The mixture A₆B₂ in a three-dimensional trap, with Gaussian forces

Six bosons A of mass 1 and two bosons B of mass 2 move in ℝ³, each with p²/2m + ½mx² (ħ = ω = 1). A pair at distance r has V = −0.5 exp(−r²) for AA, V = 0.5 exp(−r²) for AB and V = 0.5 exp(−r²) for BB. E is the ground-state energy.

Bounds, including those on the pairs' levels, are rounded outwards (lower ones down, upper ones up). The gap and percentages come from the printed numbers.

The total mass is 6 + 4 = 10. Post's identity makes H − 3/2 a sum of pair terms ½wp² + ½kr² + V, with k = mm′/10 and w = (m + m′)²/(10mm′). Bazley's projection certifies their levels.
pair | number | k | w | √(wk) | first order | level ≥
AA | 15 | 1/10 | 2/5 | 0.2000 | 0.3000 − 0.0962 | 0.1794
AB | 12 | 1/5 | 9/20 | 0.3000 | 0.4500 + 0.1265 | 0.5587
BB | 1 | 2/5 | 2/5 | 0.4000 | 0.6000 + 0.1768 | 0.7594
So E ≥ 1.5 + 15 × 0.1794 + 12 × 0.5587 + 0.7594 = 11.6548.

The internal kinetic energy of A₆ and B₂ can be reshared, since any normalized mix of pᵢ − P/N, pⱼ − P′/N′ and two species' relative momentum is conjugate to r, with P and P′ their total momenta. A share s from N bosons of total mass M gives like pairs w = 4s/M, and n unlike pairs √w = Σ√(s(N − 1)²/Mn) + √((M + M′)²/10MM′n). A gives 0.82 (was 3/5) to AA and 0.18 (was 2/5) to AB; B gives 0.56 (was 3/5) to AB and 0.44 (was 2/5) to BB (0.19 s to optimize).
pair | w, rounded down | √(wk) | first order | level ≥
AA | 0.82 × 2/3 ≥ 0.54666 | 0.2338 | 0.3507 − 0.0820 | 0.2510
AB | [√(0.18 × 25/72) + √(0.56 × 1/48) + √(5/144)]² ≥ 0.29631 | 0.24344 | 0.3652 + 0.1514 | 0.4914
BB | 0.44 × 1 ≥ 0.44000 | 0.4195 | 0.6293 + 0.1705 | 0.7835
Now E ≥ 1.5 + 15 × 0.2510 + 12 × 0.4914 + 0.7835 = 11.9453.

From above take exp(−½Σar²), with a = 0.14 for AA, 0.15 for AB and 0.33 for BB. A pair has ⟨r²⟩ = (3/2)R and ⟨exp(−r²)⟩ = (1 + R)^(−3/2), where R is its resistance in a network of conductances a. Modes within A have stiffness 6 × 0.14 + 2 × 0.15 = 1.14 and within B have stiffness 6 × 0.15 + 2 × 0.33 = 1.56. Energies are rounded up.
pair | R | (3/4)a(1/m + 1/m′) | (3/4)kR | ⟨V⟩ | all such pairs
AA | 2/1.14 ≈ 1.7544 | 0.21000 | 0.13158 | −0.10937 | 3.48315
AB | (5/6)/1.14 + (1/2)/1.56 + 1/1.800 ≈ 1.607063 | 0.16875 | 0.24106 | 0.11878 | 6.34308
BB | 2/1.56 ≈ 1.28205 | 0.24750 | 0.38462 | 0.14504 | 0.77716
With the centre of mass, E ≤ 12.1034.

So 11.9453 ≤ E ≤ 12.1034. The gap 0.1581 is 4.9% of the trial state's Σ|⟨V⟩| = 3.21, and resharing closed 65% of Post's. Gaussians of the unrounded widths overshoot the reshared levels by totals of 0.0736 for AA, 0.0807 for AB and 0.0036 for BB, leaving 0.0002 for the trial state's extra kinetic energy and rounding. Whether E is above the free 12 stays open.

Changing only AB gives:
V for AB | A's share to AB | Post | reshared | upper
−0.5 exp(−r²) | 0.36 | 8.596 | 8.656 | 8.783
0.25 exp(−r²) | 0.21 | 11.053 | 11.270 | 11.367
exp(−r²) | 0.15 | 12.602 | 12.973 | 13.417